A ±J spin glass on the square lattice, repeating every 30 sites

The infinite square lattice consists of the integer points (x, y), with metric R² = x² + y². Spins σ = ±1 have H = −Σ J σσ′, with bonds on the pairs at R² = 1. The couplings have periods (6,0) and (0,5). Counting x from 0 along each row, the rows y = 0 to 4 of a cell are abcdef, ghijkl, mnopqr, stuvwx, yzABCD. Two letters name a bond, which may cross into the next cell. Unless listed, J = 1.

Sample 1: J = −1 on af, ag, ci, cA, ef, gl, gm, ij, kq, mn, pq, qr, qw, CD.
Sample 2: J = −1 on ay, bc, cd, dB, eC, fl, fD, gh, gl, gm, io, nt, qr, qw, tz, wx.
Sample 3: J = −1 on ay, cA, ij, io, kl, kq, nt, uv, wC.
Sample 4: J = −1 on bz, cd, ci, de, dj, ek, fl, gh, gm, hi, ij, io, lr, mn, mr, ms, ou, qw, rx, sx, uv, xD, yD, zA, AB, CD.

Bound each sample's ground-state energy per cell, E₀, over all configurations of the infinite lattice.

Per cell, E = −S + 2W, where S is the sum of the strengths |J|, and W is that sum over the broken (positive) terms. A loop with a negative product of J is frustrated: it must break a bond. If such loops are weighted so that those through each term add to at most its strength, their total weight is at most W. Those tried here repeat no letter, and loops must close in the infinite lattice.

Sample 1 has S = 60. Its shortest candidates have 4 terms (abhg, afDy, aflg, bcAz, bcih, cdBA, eflk, ijpo, mnts, wxDC), and the best weights give W ≥ 7. Breaking af, bh, cA, fl, ij, mn, wx in every cell would pay for these, but gives cdjpoi no break. Allowing up to 6, 8 terms (38, 154 candidates) gives 23/3, 8.
The certificate puts weight 1 on afDy, bcih, cdBA, eflk, ijpo, wxDC, ghntzysm, mnoutsxr. So E₀ ≥ −60 + 2·8 = −44.
Setting σ = −1 only on f, g, h, i, n, o, q, D breaks bh, cA, fl, nt, op, ou, xD, yD, so W = 8 and E₀ = −44. The shortest loops proved 88% of W. A ground state can break terms with spare strength only at zero density, and here these are ab, ag, bz, de, dj, eC, gl, jk, kq, lr, pq, pv, qr, qw, uv, uA, vw, vB, zA, BC.

Sample 2 has S = 60. Its shortest candidates have 4 terms (abhg, abzy, bcAz, bcih, cdji, eflk, hion, ijpo, klrq, mnts, nout, pqwv, qrxw, stzy, tuAz, wxDC), and the best weights give W ≥ 17/2. Breaking ab, ij, kl, qw, wC in every cell and bc, hi, no, nt, st, tz, zA in 1/2 of the cells would pay for these, but gives vwxDCB no break. Allowing up to 6, 8 terms (42, 148 candidates) gives 17/2, 9.
The certificate puts weight 1/2 on abhg, abzy, bcih, bcAz, cdji, eflk, hion, ijpo, klrq, mnts, nout, stzy, tuAz, efDxwC, jkqwvp, opqwvu, sxwCDy, pqrxDCBv. So E₀ ≥ −60 + 2·9 = −42.
Setting σ = +1 only on b, d, e, f, h, i, j, k, m, n, q, s, y, z, and reversing all spins with each step of (6,0), breaks ab, ci, jp, kl, no, pq, st, wx, zA, so W = 9 and E₀ = −42. The shortest loops proved 94% of W.

Sample 3 has S = 60. Its shortest candidates have 4 terms (abzy, afDy, bcAz, cdBA, cdji, eflk, hion, jkqp, mnts, nout, opvu, uvBA, vwCB, wxDC), and the best weights give W ≥ 9.
The certificate puts weight 1 on afDy, bcAz, cdji, eflk, hion, jkqp, mnts, uvBA, wxDC. So E₀ ≥ −60 + 2·9 = −42.
Setting σ = +1 on the whole cell breaks ay, cA, ij, io, kl, kq, nt, uv, wC, so W = 9 and E₀ = −42. Strength is spare on ab, ag, bh, de, dB, eC, gh, gl, gm, lr, mr, op, ou, pv, qr, qw, rx, sx, sy, tu, tz, vw, yz, BC.

Sample 4 has S = 60. Its shortest candidates have 4 terms (abhg, abzy, afDy, aflg, deCB, dekj, efDC, ghnm, glrm, klrq, nout, pqwv, sxDy, tuAz), and the best weights give W ≥ 9.
The certificate puts weight 1 on abzy, aflg, dekj, efDC, ghnm, klrq, pqwv, sxDy, tuAz. So E₀ ≥ −60 + 2·9 = −42.
Setting σ = +1 only on d, i, k, l, m, q, r, u, A, D, and reversing all spins with each step of (6,0) or (0,5), breaks af, ay, eC, gh, jk, lr, pq, tu, yD, so W = 9 and E₀ = −42. Strength is spare on bc, bh, cd, ci, cA, dB, hi, ij, io, jp, mr, ms, no, nt, op, ou, rx, st, uv, vB, wx, wC, AB, BC.

All this took 0.5 s, with the cell's loops already listed.